The order of the low levels of LiHeH⁴⁺ (isosceles triangle with apex angle 45°, R = 1.25 bohr)

Two electrons move in the continuum around fixed nuclei: Li and H are each a distance R from He, at an angle of 45°, where R = 1.25. In atomic units Ĥ = h₁ + h₂ + 1/r₁₂, with h = −∇²/2 − 3/r_Li − 2/r_He − 1/r_H. Energies omit the nuclear repulsion, 3/0.9567 + 2/1.25 + 6/1.25 ≈ 9.536. The point group is Cs, with Li at (0.50, 0, 0), He at (−0.69, −0.37, 0) and H at (−0.11, 0.74, 0). Levels are numbered 1¹A′, 2¹A′, … in each sector. How much of their order can be proved?

Bounds are rounded outwards (lower ones down, upper ones up). Gaps come from the printed numbers.

The states of h below −1.52 are counted by the eigenvalues above 1 of its Birman–Schwinger kernel. Expanding that in 1518 Sturmians, with a bound on the rest, shows that eigenvalue number 14 is at most 0.952, so there are only 13: 9×a′ + 4×a″. Gaussian orbitals |i⟩ approximate those, and 6×a′ + 3×a″ more allow for correlation. Bounds on their residuals prove h ≥ Σ eᵢ|i⟩⟨i| − 1.52(1 − P), where P projects on all 22. These are the main ones used below, with their radius about the centre of charge, their mean inverse distance from each kind of centre (which shows where they sit) and their e:

orbital | √⟨r²⟩ | ⟨1/r_Li⟩ | ⟨1/r_He⟩ | ⟨1/r_H⟩ | e
1a′ | 0.705 | 2.86 | 0.92 | 1.13 | −7.262
2a′ | 1.00 | 1.14 | 2.07 | 0.87 | −4.863
3a′ | 1.18 | 1.02 | 0.84 | 1.51 | −3.651
1a″ | 1.30 | 0.95 | 0.78 | 0.81 | −3.183
4a′ | 1.8 | 0.90 | 0.57 | 0.64 | −2.663

Without repulsion a configuration has its bare energy, the sum of its e. A state with an electron outside P is only known to lie above −7.262 − 1.52 = −8.782, a ceiling on every bound from these orbitals. Bazley's projection restores part of the repulsion: by Cauchy–Schwarz, 1/r₁₂ is at least the operator that is (Q r₁₂ Q)⁻¹ on a set Q of configurations and 0 elsewhere, so that replacement lowers every level. Here Q holds all 484 products, and the true Ĥ in the same space gives upper bounds (22 s). Each gap is relative to the level's distance below the one-electron ion at −7.260.

level | leading configuration (uncertified) | its bare energy | lower | upper | gap
1¹A′ | (1a′)² 95% | −7.262 − 7.262 = −14.524 | −13.010 | −12.887 | 2.2%
1³A′ | 1a′ 2a′ over 99% | −7.262 − 4.863 = −12.125 | −11.328 | −11.312 | 0.39%
2¹A′ | 1a′ 2a′ 93% | −7.262 − 4.863 = −12.125 | −11.060 | −10.975 | 2.3%
2³A′ | 1a′ 3a′ 98% | −7.262 − 3.651 = −10.913 | −10.096 | −10.076 | 0.71%
3¹A′ | 1a′ 3a′ 95% | −7.262 − 3.651 = −10.913 | −9.952 | −9.898 | 2.0%
1³A″ | 1a′ 1a″ 97% | −7.262 − 3.183 = −10.445 | −9.668 | −9.649 | 0.80%
1¹A″ | 1a′ 1a″ 94% | −7.262 − 3.183 = −10.445 | −9.572 | −9.532 | 1.8%
3³A′ | 1a′ 4a′ 97% | −7.262 − 2.663 = −9.925 | −9.275 | −9.246 | 1.5%
4¹A′ | 1a′ 4a′ 92% | −7.262 − 2.663 = −9.925 | −9.205 | −9.136 | 3.7%

The same calculation puts every other level at −8.916 or above, so exactly 5·1 + 4·3 = 17 states lie lower, counting each level's spin and spatial degeneracy. The proved order is 1¹A′ < 1³A′ < 2¹A′ < 2³A′ < 3¹A′ < 1³A″ < 1¹A″ < 3³A′ < 4¹A′.

Separate Temple–Lehmann bounds with correlated Gaussians narrow 1¹A′ to [−12.8963409, −12.8962677], 1³A′ to [−11.314283, −11.314114], 2¹A′ to [−10.98560, −10.98467] and 1³A″ to [−9.653537, −9.652792].

Where one configuration makes up at least half of both a triplet and a singlet of the same symmetry, the best of these enclosures test Hund's rule. The means are those of the pure configuration in each spin:

configuration | levels | ⟨r₁₂⟩ | ⟨1/r₁₂⟩ | singlet − triplet | lower level
1a′ 2a′ | 1³A′, 2¹A′ | 1.37, 1.16 | 0.827, 1.19 | [0.328514, 0.329613] | triplet
1a′ 3a′ | 2³A′, 3¹A′ | 1.35, 1.19 | 0.863, 1.09 | [0.124, 0.198] | triplet
1a′ 1a″ | 1³A″, 1¹A″ | 1.42, 1.29 | 0.831, 1.01 | [0.080792, 0.121537] | triplet
1a′ 4a′ | 3³A′, 4¹A′ | 1.68, 1.63 | 0.705, 0.858 | [0.041, 0.139] | triplet